Flux 0 or π in the t–J model on the three-leg ladder

Spin-½ electrons move on an infinite one-dimensional lattice with sites A, B and C in each cell, and the operators c are projected so that no site is doubly occupied. Each cell's bonds, with the far end's cell offset in brackets, are of three types:
  α (legs): A–A(1), C–C(1), with t = 1, J = 0.5
  β (legs): B–B(1), with t = 1, J = 0.5
  γ (rungs): A–B, B–C, with t = 1.5, J = 1.12
Coordination numbers are 3 for A and C, and 4 for B.

  H = Σ_bonds [−t T_ij + J(S_i·S_j − (1/4) n_i n_j)],

with T_ij = Σ_σ (c†_iσ c_jσ + h.c.), n_i = n_i↑ + n_i↓ and S_i the spin at i. In a second model t has the opposite sign on B–B(1), in every cell. Which has the lower ground-state energy per site e, at n = 1/6, 1/3, 1/2, 2/3 and 5/6 electrons per site?

Bounds are rounded outwards (lower ones down, upper ones up). Gaps come from the printed numbers.

Only the product of signs around a ring matters. The mean diagonal element of the k-th power of the matrix −t_ij sums closed walks of k steps. For k = 2 to 6 it is 5, 0, 55.5, 0 and 755.75 in the first model, and 5, 0, 31.5, 0 and 215.75 in the second, so rings of four sites tell them apart.

Lower bounds come from Anderson's argument. In a symmetry-averaged state equivalent terms have equal means, so one cell of H − μ Σ n_i has the same mean as any cluster operator h with the same total coefficient for each type of term. That mean is at least the lowest level of h over all particle numbers. The equivalent sites are A ~ C. In the second model the symmetries may change signs of c, so within a type a hopping on a reversed bond counts with a minus sign. The coefficients are optimized on the sites A0 B0 A1 B1 A2, and then on A0 B0 C0 A1 B1 C1 A2 B2 C2 B3, there with T_ij and S_i·S_j allowed on further pairs, in 8 s a point. Sites are named by position, so B1 is site B of cell 1. Upper bounds are from matrix-product states of bond dimension up to 56. The gap between the two is given relative to the energy that the upper bound gains over uncorrelated sites, filled at random.

For the first model at n = 1/2, with sites numbered from 1 as listed, the coefficients on five sites, at μ = −0.43, round to
  h = −0.92 T_13 − 1.08 T_35 − T_24 − 0.45 T_12 − 2.55 T_34 + 0.11 S_1·S_3 + 0.89 S_3·S_5 + 0.5 S_2·S_4 − 0.43 S_1·S_2 + 2.67 S_3·S_4 − 0.21 n_1 n_3 − 0.04 n_3 n_5 − 0.125 n_2 n_4 − 0.11 n_1 n_2 − 0.45 n_3 n_4 − 0.37 n_1 + 1.16 n_3 + 0.07 n_5 − 0.37 n_2 + 0.8 n_4.
With 0, 1, 2, … electrons the lowest levels are about 0.00, −2.39, −3.626, −3.627, −3.601, −1.89. The proved minimum gives e ≥ [−3.6268 − 0.43 × 1.5]/3 ≥ −1.424.

For the second, the coefficients on five sites, at μ = −1, round to
  h = −1.23 T_13 − 0.77 T_35 + T_24 − 0.97 T_12 − 2.03 T_34 + 1.51 S_1·S_3 − 0.51 S_3·S_5 + 0.5 S_2·S_4 + 1.21 S_1·S_2 + 1.03 S_3·S_4 − 0.2 n_1 n_3 − 0.05 n_3 n_5 − 0.125 n_2 n_4 − 0.2 n_1 n_2 − 0.36 n_3 n_4 + 0.92 n_1 + 1.07 n_3 + 0.01 n_5 + 0.51 n_2 + 0.49 n_4.
The levels are about 0.00, −1.78, −2.432, −2.432, −1.88, −0.09. The proved minimum gives e ≥ [−2.4325 − 1 × 1.5]/3 ≥ −1.311.

The table's other lower bounds, including all those on 10 sites, come from separate certificates that are not shown. Unless stated otherwise, what follows uses the better lower bound in each row.
n | model | lower bound, 5 sites | lower bound, 10 sites | upper bound | uncorrelated sites | gap
1/6 | first | −0.687 | −0.647 | −0.614 | −0.009 | 5.5%
1/6 | second | −0.487 | −0.486 | −0.465 | −0.009 | 4.6%
1/3 | first | −1.185 | −1.018 | −0.973 | −0.035 | 4.8%
1/3 | second | −0.972 | −0.897 | −0.859 | −0.035 | 4.6%
1/2 | first | −1.424 | −1.195 | −1.121 | −0.078 | 7.1%
1/2 | second | −1.311 | −1.132 | −1.084 | −0.078 | 4.8%
2/3 | first | −1.362 | −1.199 | −1.130 | −0.139 | 7.0%
2/3 | second | −1.350 | −1.184 | −1.136 | −0.139 | 4.8%
5/6 | first | −1.160 | −1.033 | −0.985 | −0.216 | 6.2%
5/6 | second | −1.184 | −1.064 | −1.030 | −0.216 | 4.2%

The second energy minus the first lies, at
  n = 1/6: between −0.486 + 0.614 = 0.128 and −0.465 + 0.647 = 0.182, so the first model is lower.
  n = 1/3: between −0.897 + 0.973 = 0.076 and −0.859 + 1.018 = 0.159, so the first model is lower.
  n = 1/2: between −1.132 + 1.121 = −0.011 and −1.084 + 1.195 = 0.111, so these bounds do not decide. The trial energies differ by 0.037.
  n = 2/3: between −1.184 + 1.130 = −0.054 and −1.136 + 1.199 = 0.063, so these bounds do not decide. The trial energies differ by −0.006.
  n = 5/6: between −1.064 + 0.985 = −0.079 and −1.030 + 1.033 = 0.003, so these bounds do not decide. The trial energies differ by −0.045.
The 5-site bounds already decide n = 1/6 and 1/3.